Temple and Schur bounds for Cr₄ as a square with coupled diagonals

All 4 sites are Cr³⁺ (s = 3/2). H = Σ J Sᵢ·Sⱼ over 6 bonds (model values, cm⁻¹):
J = 20 on 1–3, 1–4, 2–3
J = 10 on 2–4
J = 9 on 1–2
J = 8 on 3–4
Bound E(S), the lowest energy of total spin S, and find the ground state's spin.

Bounds are rounded outwards (lower ones down, upper ones up), and the terms of Schur's sum are rounded up. Errors and differences come from the printed numbers.

With S(…) summing spins, H is H₀ = 9 S₁·S₂ + 8 S₃·S₄ + 20 S(1,2)·S(3,4) plus V = −10 S₂·S₄. If S(1,2) and S(3,4) have spins a and b, H₀ has Kambe's levels ε = −5.5 a(a+1) − 6 b(b+1) + 10 S(S+1) − 63.75. Also −10 S₂·S₄ ≥ −10×(3/2)×(3/2) = −22.5.

By Weyl, a sector's nth level is at least its nth ε − 22.5; ρ is this bound for n = 2. Its first Kambe state has ⟨H⟩ = η ≥ E, where each bond of V adds J × projection factors × the dot product of the groups it joins. V's squared elements w to other states follow from 6j symbols, and only nonzero ones are listed. Temple gives E ≥ η − Σw/(ρ − η) if η < ρ. The Schur complement gives E ≥ L if L < ρ and Σ w/(ε − 22.5 − L) ≤ η − L.

S = 0, 4 multiplets: (a, b) = (3, 3) at ε = −201.75, (2, 2) at −132.75, (1, 1) at −86.75, (0, 0) at −63.75.
  η = −201.75 − 10×(1/2)×(1/2)×(−12) = −171.75, and ρ = −155.25.
  To (2, 2) at −132.75: w = 10²×63/80 = 78.75
  Temple: E ≥ −171.75 − 78.75/16.5 ≥ −176.53.
  Schur: L = −175.62 works, as 78.75/20.37 ≤ 3.866 ≤ 3.87.

S = 1, 9 multiplets: (a, b) = (3, 3) at ε = −181.75, (2, 3) at −148.75, (3, 2) at −145.75, (2, 2) at −112.75, …
  η = −181.75 − 10×(1/2)×(1/2)×(−11) = −154.25, and ρ = −171.25.
  To (2, 3) at −148.75: w = 10²×1/4 = 25
  To (3, 2) at −145.75: w = 10²×1/4 = 25
  To (2, 2) at −112.75: w = 10²×7/10 = 70
  Temple fails, as η ≥ ρ.
  Schur: L = −173.3 works, as 25/2.05 + 25/5.05 + 70/38.05 ≤ 12.196 + 4.951 + 1.84 = 18.987 ≤ 19.05.

S = 2, 11 multiplets: (a, b) = (3, 3) at ε = −141.75, (2, 3) at −108.75, (3, 2) at −105.75, (1, 3) at −86.75, …
  η = −141.75 − 10×(1/2)×(1/2)×(−9) = −119.25, and ρ = −131.25.
  To (2, 3) at −108.75: w = 10²×27/40 = 67.5
  To (3, 2) at −105.75: w = 10²×27/40 = 67.5
  To (2, 2) at −72.75: w = 10²×27/50 = 54
  Temple fails, as η ≥ ρ.
  Schur: L = −137.83 works, as 67.5/6.58 + 67.5/9.58 + 54/42.58 ≤ 10.259 + 7.046 + 1.269 = 18.574 ≤ 18.58.

Diagonalization certifies −173.24314 ≤ E(0) ≤ −173.24313. Errors from that upper end, relative to η − E ≈ −171.75 + 173.24313 = 1.49313, with Schur and Ritz keeping the lowest Kambe states exactly:
  Weyl: ≥ −224.25 (3416%)
  Temple: ≥ −176.53 (220%)
  1 state: ≥ −175.62 (159%), ≤ −171.75 (100%)
  2 states: ≥ −173.272 (1.9%), ≤ −173.170 (4.9%)
  3 states: ≥ −173.24412 (0.066%), ≤ −173.2396 (0.24%)
Second-order perturbation theory, −171.75 − 78.75/69 ≈ −172.89, is too high by 24% of η − E.

For other spins Weyl gives E(3) ≥ −104.25 from (3, 3), E(4) ≥ −24.25 from (3, 3), E(5) ≥ 75.75 from (3, 3), and no less for the rest. That leaves S = 0 and 1 open. With every sector diagonalized, E(0) ≤ −173.24313 and any other spin has E ≥ −157.932, so 0 is lowest, by at least 15.31113 cm⁻¹.